Which of these lower bounds are real? One C–C π bond and one C–O π bond of the molecule CC1=C(C=O)O1

The molecule C₄H₄O₂ (SMILES CC1=C(C=O)O1, with its heavy atoms numbered from the left). Bond lengths in Å: C2–C3 1.31; C4–O5 1.21. We keep 4 electrons in 7 localized RHF/6-31G orbitals, and freeze the other 40. Filled in the mean field: 1 = π(C4–O5), 2 = π(C2–C3). Empty: 3 = π*(C2–C3), 4 = π*(C4–O5), 5 = outer p(O5), 6 = outer π(C3–C4), 7 = outer σ(C2–C3–C4). Outer orbitals lie beyond the valence shells.
H = Σ h_pq E_pq + ½ Σ (pq|rs) (E_pq E_rs − δ_qr E_ps), where E_pq = a†_p↑ a_q↑ + a†_p↓ a_q↓. It is defined by its integrals rounded to whole millihartree, with h_pq = h_qp and (pq|rs) = (qp|rs) = (rs|pq). Only the (pq|pq) of at least 1 and the others of size 30 or more are shown.
h11 = −1548, h22 = −1390, h33 = −941, h44 = −1170, h55 = −173, h66 = −482, h77 = −364, h12 = −76, h13 = −31, h15 = 136, h23 = 124, h24 = −30, h26 = 95, h34 = 65, h56 = −57
(11|11) = 571, (11|22) = 237, (11|33) = 201, (11|44) = 498, (11|55) = 531, (11|66) = 253, (11|77) = 217, (22|22) = 460, (22|33) = 436, (22|44) = 297, (22|55) = 206, (22|66) = 400, (22|77) = 378, (33|33) = 509, (33|44) = 239, (33|55) = 178, (33|66) = 343, (33|77) = 353, (44|44) = 532, (44|55) = 437, (44|66) = 312, (44|77) = 256, (55|55) = 543, (55|66) = 223, (55|77) = 195, (66|66) = 398, (66|77) = 346, (77|77) = 367
(12|12) = 12, (13|13) = 13, (14|14) = 148, (15|15) = 95, (16|16) = 7, (17|17) = 4, (23|23) = 117, (24|24) = 38, (25|25) = 2, (26|26) = 57, (27|27) = 42, (34|34) = 13, (35|35) = 3, (36|36) = 38, (37|37) = 8, (45|45) = 71, (46|46) = 28, (47|47) = 4, (56|56) = 4, (57|57) = 3, (67|67) = 64
(11|13) = 52, (11|14) = −102, (11|15) = −108, (11|23) = −39, (11|24) = 53, (11|45) = 84, (11|46) = −37, (22|14) = 45, (22|23) = −43, (22|24) = −54, (22|26) = −70, (22|34) = 37, (22|36) = 45, (22|46) = 31, (33|13) = −36, (33|23) = 52, (33|24) = −54, (33|26) = −69, (44|12) = 34, (44|13) = 34, (44|15) = −94, (44|23) = −61, (44|24) = 56, (44|26) = −35, (44|46) = −46, (55|13) = 51, (55|14) = −132, (55|15) = −96, (55|23) = −33, (55|24) = 42, (55|45) = 94, (66|14) = 47, (66|23) = −77, (66|24) = −33, (66|26) = −51, (66|34) = 34, (66|36) = 47, (77|14) = 32, (77|24) = −36
(14|15) = 53, (14|45) = −85, (15|45) = −62, (23|36) = −49, (26|36) = −35, (27|67) = 44

Several shortcuts offer a lower bound on the lowest singlet level without proving a gap. The aim is to refute each with a trial state, or else to prove it properly. The exact low levels and their states were computed first, by diagonalization. No proof relies on them, but they were used to pose the problem, and help to choose where to start and when to stop. A ket such as |2ud0000⟩ is the normalized, spin-adapted configuration with those occupations n1, n2, …, where u and d are single electrons that raise and lower the running spin by ½ (Condon–Shortley phases, creators in orbital order). Numbers are shown rounded, so 0.00 need not be exactly zero, and bounds are rounded outwards. Any number whose inputs aren't all shown comes from unrounded values, and a list of the lowest or largest may stop within a tie.

Setting up
E₁ ≤ E₂ ≤ … are the levels of H on the 196 singlet configurations of 4 electrons.
Measure energies from ⟨2200000|H|2200000⟩ = 2h11 + 2h22 + (11|11) + (22|22) + 4(11|22) − 2(12|12) = −2·1548 − 2·1390 + 571 + 460 + 4·237 − 2·12 = −3921. The mean field of |2200000⟩, F_pq = h_pq + Σ_r n_r [(pq|rr) − ½(pr|rq)], has F11 = −515, F22 = −468, F33 = 203, F44 = 234, F55 = 1204, F66 = 760, F77 = 780, F12 = −68, F34 = 104, F35 = −35, F36 = 68, F45 = 85, F46 = −11 and F56 = −54, with the rest at most 1 in size.
The lowest diagonal energies:
  |2200000⟩ at 0
  ⟨2ud0000|H|2ud0000⟩ = F33 − F22 − (22|33) + 2(23|23) = 203 + 468 − 436 + 2·117 = 469 (π(C2–C3) → π*(C2–C3))
  ⟨2u0d000|H|2u0d000⟩ = F44 − F22 − (22|44) + 2(24|24) = 234 + 468 − 297 + 2·38 = 481 (π(C2–C3) → π*(C4–O5))
  |u2d0000⟩ at 543

A trial state for E₁
Let ψ be the normalized lowest state in a trial space of selected configurations, with the mean μ (an upper bound), the residual r = (H − μ)ψ and the variance σ² = |r|². Select |2200000⟩, |0202000⟩ and |2020000⟩. Their matrix's lower triangle:
  |2200000⟩: 0
  |0202000⟩: 148, 905
  |2020000⟩: 117, 0, 801
Then μ = −39.48 and σ² = 31400. Here ψ = 0.98|2200000⟩ − 0.15|0202000⟩ − 0.14|2020000⟩. The trial space holds the lowest configuration and the two that couple to it most. It was picked from eight simple trial spaces, favouring those for which the exact level shows that shortcuts fail. If the first level is E and the second is at least β > μ, then ⟨(H − E)(H − β)⟩ ≥ 0 gives Temple's bound E ≥ μ − σ²/(β − μ), whose last term is the loss.

The shortcuts (none of them proved, with Δ = H_ff − μ)
  (a) Temple's formula with the second Ritz value: β = 814 gives −39.48 − 31400/853 = −76.3
  (b) Temple's formula with the second diagonal energy: β = 469 gives −39.48 − 31400/508.5 = −101.2
  (c) Weinstein's μ − σ, as some level lies within σ of μ: −39.5 − √31400 = −216.7
  (d) Second order, μ − Σ r²/Δ, as if it overshot: −39.5 − (60²/1092 + 75²/1771 + 82²/2657 + …) = −60.0
  (e) The line through the lowest configuration's and ψ's variance and mean, at zero variance: −39.48·64600/(64600 − 31400) = −76.8

What could they have missed?
A configuration with coupling r that lies Δ higher should lower a state by the gain √(Δ²/4 + r²) − Δ/2. The gains for ψ add up to 21, as if its residual lay 31400/21 = 1500 above μ, so any β much above 1500 is suspect. But the residual can't warn of a state that ψ barely couples to. Each low configuration, less the gains from those above it:
  |2200000⟩: 0 − 57 = −57, with 0.98 in ψ
  |2ud0000⟩: 469 − 223 = 246, with r = −18
  |2u0d000⟩: 481 − 130 = 351, with r = 9.0
  |u2d0000⟩: 543 − 257 = 286, with r = −7.4

To second order, E₁ ≈ −60. So try to prove E₁ > −216.7, which takes a lower bound on E₁.

A lower bound on E₁
The bootstrap bounds an operator from below by writing it, at fixed electron number and spin, as a constant plus spin-summed squares |O|² = O†O of combinations of aa, a†a† or a†a (the P, Q and G conditions). Its certificates are checked exactly but not printed. The bootstrap of H itself gives E₁ ≥ −64.4. Below, S_pq = ½ a†_p σ a_q is a spin density. In |2200000⟩ the squares add up to 64.4, with 17 from densities, 18 from spin densities, 10 from hole pairs and the rest from electron pairs. That includes 14 from 237|S_15 + 0.8S_14 − 0.5S_45 − 0.5S_55 − 0.2S_41 + …|² and 11 from 107|E_14 − 0.7E_45 − 0.5E_26 − 0.4E_23 + 0.2E_41 + …|².

Hence E₁ ≥ −64.4, which is above −76.3. So (a), (b), (c) and (e) are true.

To second order, E₁ ≈ −60.020. So try to prove E₁ < −60, which takes an upper bound on E₁.

Improving the trial state for E₁
Each addition cancels its share of σ², but brings new residuals.
Candidates to add:
  |2002000⟩: r = 0.979·38 − 0.15·12 − 0.14·13 = 33.6, Δ = 1323, gain 0.85, share 4%
  |2000020⟩ (π(C2–C3)² → outer π(C3–C4)²): r = 0.979·57 − 0.136·38 = 51, Δ = 1867, gain 1.4, share 8%
  |2000002⟩: r = 0.979·42 − 0.14·8 = 40, Δ = 1934, gain 0.83, share 5%
  |u20d000⟩: r = −0.153·158.4 + 0.979·1.4 = −22.9, Δ = 586, gain 0.89, share 2%
  |ud20000⟩: r = 0.979·26.9 + 0.136·128.7 = 43.8, Δ = 1042, gain 1.8, share 6%
  |02ud000⟩ (π(C4–O5)² → π*(C2–C3) π*(C4–O5)): r = −0.979·33.9 − 0.1534·177 = −60.3, Δ = 1092, gain 3.3, share 12%
  |020ud00⟩ (π(C4–O5)² → π*(C4–O5) outer p(O5)): r = 0.979·75 + 0.15·8.5 = 74.7, Δ = 1771, gain 3.1, share 18%
  |0200200⟩ (π(C4–O5)² → outer p(O5)²): r = 0.979·95 − 0.15·71 = 82, Δ = 2657, gain 2.5, share 21%
  |0022000⟩: r = −0.136·148 − 0.1534·117 = −38.1, Δ = 1709, gain 0.85, share 5%
This step's goal is to bring the upper bound on E₁ below −60. Steps of up to six configurations were tried, but the best of each size falls short of that. Add all but |2002000⟩, |2000002⟩ and |u20d000⟩, the best six of these for μ. Then μ = −52.2 and σ² = 11400. Choosing by gain gives μ = −51.9, σ² = 12700. Choosing by share gives μ = −52.0, σ² = 11300.
The largest |r| are 38 on |2000002⟩, 33 on |2002000⟩ and 32 on |uudd000⟩. Totals above each cut:
  above 20: 11 configurations, gain 5.8, share 75%
  above 10: 19 configurations, gain 7.7, share 90%
  above 5: 34 configurations, gain 8.4, share 97%
  above 3: 47 configurations, gain 8.5, share 99.2%
This step's goal is to bring the upper bound on E₁ below −60.6. Of the cuts on |r| that were tried (30, 20, 10 and 5), take the highest that meets the goal. Add all above 10, and then any whose new residuals are above it, which takes the trial space from nine to 32 configurations. Then μ = −61.29 and σ² = 1380.

Hence E₁ ≤ −61.2, which is below −60. So (d) is false.

Result
So E₁ lies in [−64.4, −61.2], a window of 3.2.
  (a) −76.3: true, with at least 11 to spare
  (b) −101.2: true, with at least 36 to spare
  (c) −216.7: true, with at least 152 to spare
  (d) −60.05: false, by at least 1.1
  (e) −76.8: true, with at least 12 to spare
Diagonalization gives E₁ = −62.05 and E₂ = 260 (computed). So (a) and (b) reached a true bound from a false β.